Testing twelve moments of two boson modes

The a are boson annihilation operators. Does any state have these means?
  (a) ⟨a₂⟩ = 0.1, ⟨a₂³⟩ = 0.4, ⟨a₁a₂⟩ = 0.2, ⟨a₁a₂²⟩ = −0.6, ⟨a₁†a₁⟩ = 0.55, ⟨a₂†a₁⟩ = 1.2, ⟨a₂†a₂⟩ = 0.6, ⟨a₂†²a₁⟩ = −0.3, ⟨a₁†a₁a₂⟩ = 0.1, ⟨a₂†²a₂²⟩ = 0.3, ⟨a₂†²a₁a₂⟩ = 0.2, ⟨a₁†a₂†a₁a₂⟩ = 0.25
  (b) ⟨a₂⟩ = −0.8, ⟨a₂³⟩ = 0.5, ⟨a₁a₂⟩ = −0.2, ⟨a₁a₂²⟩ = −0.2, ⟨a₁†a₁⟩ = 1.9, ⟨a₂†a₁⟩ = 0, ⟨a₂†a₂⟩ = 0.1, ⟨a₂†²a₁⟩ = 0.2, ⟨a₁†a₁a₂⟩ = −0.1, ⟨a₂†²a₂²⟩ = 0.2, ⟨a₂†²a₁a₂⟩ = 0.2, ⟨a₁†a₂†a₁a₂⟩ = 0.3
  (c) ⟨a₂⟩ = −0.7, ⟨a₂³⟩ = 0.3, ⟨a₁a₂⟩ = 0.65, ⟨a₁a₂²⟩ = −0.2, ⟨a₁†a₁⟩ = 0.95, ⟨a₂†a₁⟩ = 1, ⟨a₂†a₂⟩ = 0.25, ⟨a₂†²a₁⟩ = −0.3, ⟨a₁†a₁a₂⟩ = 0.3, ⟨a₂†²a₂²⟩ = 0.9, ⟨a₂†²a₁a₂⟩ = −0.1, ⟨a₁†a₂†a₁a₂⟩ = 0.15
  (d) ⟨a₂⟩ = 0.28, ⟨a₂³⟩ = 0.2, ⟨a₁a₂⟩ = 0.46, ⟨a₁a₂²⟩ = 0.2, ⟨a₁†a₁⟩ = 0, ⟨a₂†a₁⟩ = −0.64, ⟨a₂†a₂⟩ = 0.36, ⟨a₂†²a₁⟩ = 0.2, ⟨a₁†a₁a₂⟩ = −1.1, ⟨a₂†²a₂²⟩ = 0.56, ⟨a₂†²a₁a₂⟩ = −0.12, ⟨a₁†a₂†a₁a₂⟩ = 1.34

(a) For A = x₁·a₁† + x₂·a₂ + x₃·a₁†a₂† + x₄·a₂†² with real x, every state has ⟨A†A⟩ = xᵀMx ≥ 0. Here Mᵢⱼ is the real part of ⟨Oᵢ†Oⱼ⟩, for the operators O in A. The given means are real, so the adjoint of each operator has the same mean:
  M₁₁ = 1 + ⟨a₁†a₁⟩; M₁₂ = ⟨a₁a₂⟩; M₁₃ = ⟨a₂⟩ + ⟨a₁†a₁a₂⟩; M₁₄ = ⟨a₂†²a₁⟩
  M₂₂ = ⟨a₂†a₂⟩; M₂₃ = ⟨a₁a₂²⟩; M₂₄ = ⟨a₂³⟩
  M₃₃ = 1 + ⟨a₁†a₁⟩ + ⟨a₂†a₂⟩ + ⟨a₁†a₂†a₁a₂⟩; M₃₄ = 2⟨a₂†a₁⟩ + ⟨a₂†²a₁a₂⟩
  M₄₄ = 2 + 4⟨a₂†a₂⟩ + ⟨a₂†²a₂²⟩
With the given numbers, M = [[1.55, 0.2, 0.2, −0.3], [0.2, 0.6, −0.6, 0.4], [0.2, −0.6, 2.4, 2.6], [−0.3, 0.4, 2.6, 4.7]]. No principal 2 × 2 minor is negative. Completing squares,
  20xᵀMx = (4/3)(x₁ + 3x₂ − 3x₃ + 2x₄)² + (4/9)(2x₁ + 9x₃ + 15x₄)² + (1/2259)(251x₁ − 198x₄)² − (21602/753)x₄².

The squared forms are independent, so a negative coefficient makes xᵀMx negative for some x, and no state has these means. For example, A = a₁† − 2a₂ − 2a₁†a₂† + a₂†² demands 7 − 4⟨a₂⟩ − 4⟨a₁a₂⟩ − 8⟨a₂†a₁⟩ + 5⟨a₁†a₁⟩ + 12⟨a₂†a₂⟩ + 8⟨a₁a₂²⟩ + 2⟨a₂†²a₁⟩ − 4⟨a₁†a₁a₂⟩ − 4⟨a₂³⟩ − 4⟨a₂†²a₁a₂⟩ + 4⟨a₁†a₂†a₁a₂⟩ + ⟨a₂†²a₂²⟩ ≥ 0, but 7 − 4·0.1 − 4·0.2 − 8·1.2 + 5·0.55 + 12·0.6 + 8·(−0.6) + 2·(−0.3) − 4·0.1 − 4·0.4 − 4·0.2 + 4·0.25 + 0.3 = −0.75.

(b) With the given numbers, M = [[2.9, −0.2, −0.9, 0.2], [−0.2, 0.1, −0.2, 0.5], [−0.9, −0.2, 3.3, 0.2], [0.2, 0.5, 0.2, 2.6]]. Completing squares,
  10xᵀMx = (−2x₁ + x₂ − 2x₃ + 5x₄)² + (12x₁ + 12x₃ + x₄)² − (1/115)(157x₁ + 115x₃)² + (10964/115)x₁².

No state has these means: A = a₁† + 5a₂ + a₁†a₂† − a₂†² demands 4 + 2⟨a₂⟩ + 10⟨a₁a₂⟩ − 4⟨a₂†a₁⟩ + 2⟨a₁†a₁⟩ + 30⟨a₂†a₂⟩ + 10⟨a₁a₂²⟩ − 2⟨a₂†²a₁⟩ + 2⟨a₁†a₁a₂⟩ − 10⟨a₂³⟩ − 2⟨a₂†²a₁a₂⟩ + ⟨a₁†a₂†a₁a₂⟩ + ⟨a₂†²a₂²⟩ ≥ 0, but 4 + 2·(−0.8) + 10·(−0.2) + 2·1.9 + 30·0.1 + 10·(−0.2) − 2·0.2 + 2·(−0.1) − 10·0.5 − 2·0.2 + 0.3 + 0.2 = −0.3.

(c) With the given numbers, M = [[1.95, 0.65, −0.4, −0.3], [0.65, 0.25, −0.2, 0.3], [−0.4, −0.2, 2.35, 1.9], [−0.3, 0.3, 1.9, 3.9]]. Completing squares,
  20xᵀMx = (1/5)(13x₁ + 5x₂ − 4x₃ + 6x₄)² + (2/65)(13x₁ + 6x₃ − 54x₄)² + (1/7215)(555x₃ + 686x₄)² − (46702/555)x₄².

No state has these means: A = a₁† − 3a₂ − a₁†a₂† + a₂†² demands 4 − 2⟨a₂⟩ − 6⟨a₁a₂⟩ − 4⟨a₂†a₁⟩ + 2⟨a₁†a₁⟩ + 14⟨a₂†a₂⟩ + 6⟨a₁a₂²⟩ + 2⟨a₂†²a₁⟩ − 2⟨a₁†a₁a₂⟩ − 6⟨a₂³⟩ − 2⟨a₂†²a₁a₂⟩ + ⟨a₁†a₂†a₁a₂⟩ + ⟨a₂†²a₂²⟩ ≥ 0, but 4 − 2·(−0.7) − 6·0.65 − 4 + 2·0.95 + 14·0.25 + 6·(−0.2) + 2·(−0.3) − 2·0.3 − 6·0.3 − 2·(−0.1) + 0.15 + 0.9 = −0.05.

(d) With the given numbers, M = [[1, 0.46, −0.82, 0.2], [0.46, 0.36, 0.2, 0.2], [−0.82, 0.2, 2.7, −1.4], [0.2, 0.2, −1.4, 4]]. Completing squares,
  50xᵀMx = (1/18)(23x₁ + 18x₂ + 10x₃ + 10x₄)² + (1/630)(−5x₁ − 136x₃ + 350x₄)² + (16/7)(3x₁ − 8x₃)² − (231/5)x₃².

No state has these means: A = 2a₁† − 3a₂ + a₁†a₂† demands 5 + 4⟨a₂⟩ − 12⟨a₁a₂⟩ + 5⟨a₁†a₁⟩ + 10⟨a₂†a₂⟩ − 6⟨a₁a₂²⟩ + 4⟨a₁†a₁a₂⟩ + ⟨a₁†a₂†a₁a₂⟩ ≥ 0, but 5 + 4·0.28 − 12·0.46 + 10·0.36 − 6·0.2 + 4·(−1.1) + 1.34 = −0.06.